A one-dimensional cluster A₃B₂ with contact forces

The real line holds three bosons A of mass 1 and two bosons B of mass 1. H = Σpᵢ²/2mᵢ + Σgᵢⱼδ(xᵢ − xⱼ) over ten pairs (ħ = 1), where g(AA) = 2, g(AB) = −3 and g(BB) = −2. Is A₃B₂ stable, and where is the bottom E of its spectrum?

Decimal bounds, including those on the margin of stability, are rounded outwards (lower ones down, upper ones up). Percentages come from the printed bounds.

A pair of reduced mass μ has the cusp exp(−κ|x|), with κ = −μg: κ(AA) = −2 × 1/2 = −1, κ(AB) = 3 × 1/2 = 3/2 and κ(BB) = 2 × 1/2 = 1. So AB is bound at −½ × 3/2 × 3 = −9/4 and B₂ is bound at −½ × 1 × 2 = −1.

Hall–Post: the internal kinetic energy is the sum of the pairs' relative ones with weights (mᵢ + mⱼ)/5, and each weight divides that pair's energy. Dropping the AA repulsion leaves E ≥ −6 × (9/4)/(2/5) − 1/(2/5) = −145/4 = −36.2500.

Barta: E is at least the least Hψ/ψ of any positive ψ. The product ψ of the ten cusps cancels every δ, and decays in each gap at the rate a = Σκ of the pairs spanning it. With vᵢ = −∂ᵢ ln ψ/mᵢ, the six orderings up to reflection have
ordering | a | v | Hψ/ψ = −Σ½mv² | probability, rounded to sum to 1
AAABB | 1, 4, 9, 11/2 | −1, −3, −5, 7/2, 11/2 | −1/2 − 9/2 − 25/2 − 49/8 − 121/8 = −155/4 | 0.0345
AABAB | 1, 4, 7/2, 11/2 | −1, −3, 1/2, −2, 11/2 | −1/2 − 9/2 − 1/8 − 2 − 121/8 = −89/4 | 0.0887
AABBA | 1, 4, 7/2, 1 | −1, −3, 1/2, 5/2, 1 | −1/2 − 9/2 − 1/8 − 25/8 − 1/2 = −35/4 | 0.4876
ABAAB | 1, 7/2, 7/2, 11/2 | −1, −5/2, 0, −2, 11/2 | −1/2 − 25/8 − 2 − 121/8 = −83/4 | 0.1013
ABABA | 1, 7/2, 7/2, 1 | −1, −5/2, 0, 5/2, 1 | −1/2 − 25/8 − 25/8 − 1/2 = −29/4 | 0.2787
BAAAB | 11/2, 7/2, 7/2, 11/2 | −11/2, 2, 0, −2, 11/2 | −121/8 − 2 − 2 − 121/8 = −137/4 | 0.0092
The least value, in AAABB, proves E ≥ −155/4 = −38.7500. The probabilities go as 1/Πa, halved for ABABA and BAAAB with no separate mirror image, and averaging with their unrounded values gives E ≤ −187807/15632 ≤ −12.0142.

The v need not be a gradient. Squaring ∂ᵢ + mᵢvᵢ proves E ≥ −max Σ½mv² whenever the separation speeds of two neighbours, before and after their exchange, add up to at least −2g: −4 for AA, 6 for AB and 4 for BB. The optimum rounds to this, with v reversed and negated in mirror images.
ordering | v | Σ½mv²
AAABB | 0, −1.67, −3.67, 1.67, 3.67 | 16.2578
AABAB | −1.15, −3.15, −0.46, 0.2, 4.58 | 16.2365
AABBA | −1.68, −3.68, −0.09, 1.91, 3.53 | 16.24095
ABAAB | −2.62, −2.12, 1.19, −0.81, 4.37 | 16.26395
ABABA | −3.23, −2.41, 0, 2.41, 3.23 | 16.241
BAAAB | −3.5, 2, 0, −2, 3.5 | 16.25
In AABBA, for instance, AA has 2 × (−2) = −4, AB has 3.59 + 2.41 = 6 with ABABA, BB has 2 × 2 = 4 and BA has 1.62 + 4.38 = 6 with AABAB. Hence E ≥ −16.26395.

For an upper bound, let the rate in a gap depend freely on the two groups that it separates: a = 2.2 for A–A₂B₂, 4.8 for B–A₃B, 4.8 for A₂–AB₂, 4.4 for AB–A₂B and 7.7 for B₂–A₃.
ordering | probability | v | Σ½mv² | contacts Σga
AAABB | 0.0909 | −2.2, −2.6, −2.9, 2.9, 4.8 | 25.73 | 4.4 + 9.6 − 23.1 − 9.6 = −18.7
AABAB | 0.1591 | −2.2, −2.6, 0.4, −0.4, 4.8 | 17.48 | 4.4 − 14.4 − 13.2 − 14.4 = −37.6
AABBA | 0.3472 | −2.2, −2.6, 0.4, 2.2, 2.2 | 10.72 | 4.4 − 14.4 − 8.8 − 6.6 = −25.4
ABAAB | 0.1736 | −2.2, −2.2, 0, −0.4, 4.8 | 16.44 | −6.6 − 13.2 + 8.8 − 14.4 = −25.4
ABABA | 0.1894 | −2.2, −2.2, 0, 2.2, 2.2 | 9.680 | −6.6 − 13.2 − 13.2 − 6.6 = −39.6
BAAAB | 0.0398 | −4.8, 0.4, 0, −0.4, 4.8 | 23.20 | −14.4 + 8.8 + 8.8 − 14.4 = −11.2
The unrounded entries give E ≤ −14.4032, and sums of 3, 8 and 24 such functions, with identical particles told apart and then symmetrized, give −14.7678, −14.9002 and −14.9714 (8.6 s).

Against E ≤ −14.9714, relative gaps are 142% for Hall–Post, 159% for Barta and 8.5% for the unrounded v, whose bound is −16.2478 (20 ms). Dropping the AA repulsion lowers that to −22.386. Uncertified, the optimum's multipliers (and the trial state) give probability 0.256 (0.309) to AABBA, 0.198 (0.185) to AABAB and 0.180 (0.178) to ABAAB, the trial state's three likeliest orderings, while ⟨δ⟩ is 0.60 (0.86) for AA, 1.78 (1.73) for AB and 2.04 (2.00) for BB.

The same bound on the fragments gives thresholds of at least −12.3292 for A + A₂B₂, at least −7.2074 for A₂ + AB₂, at least −6.2501 for AB + A₂B, at least −5.2209 for B + A₃B and −1 for B₂ + A₃. So A₃B₂ is stable, by at least 2.6422, or about 18% of |E|.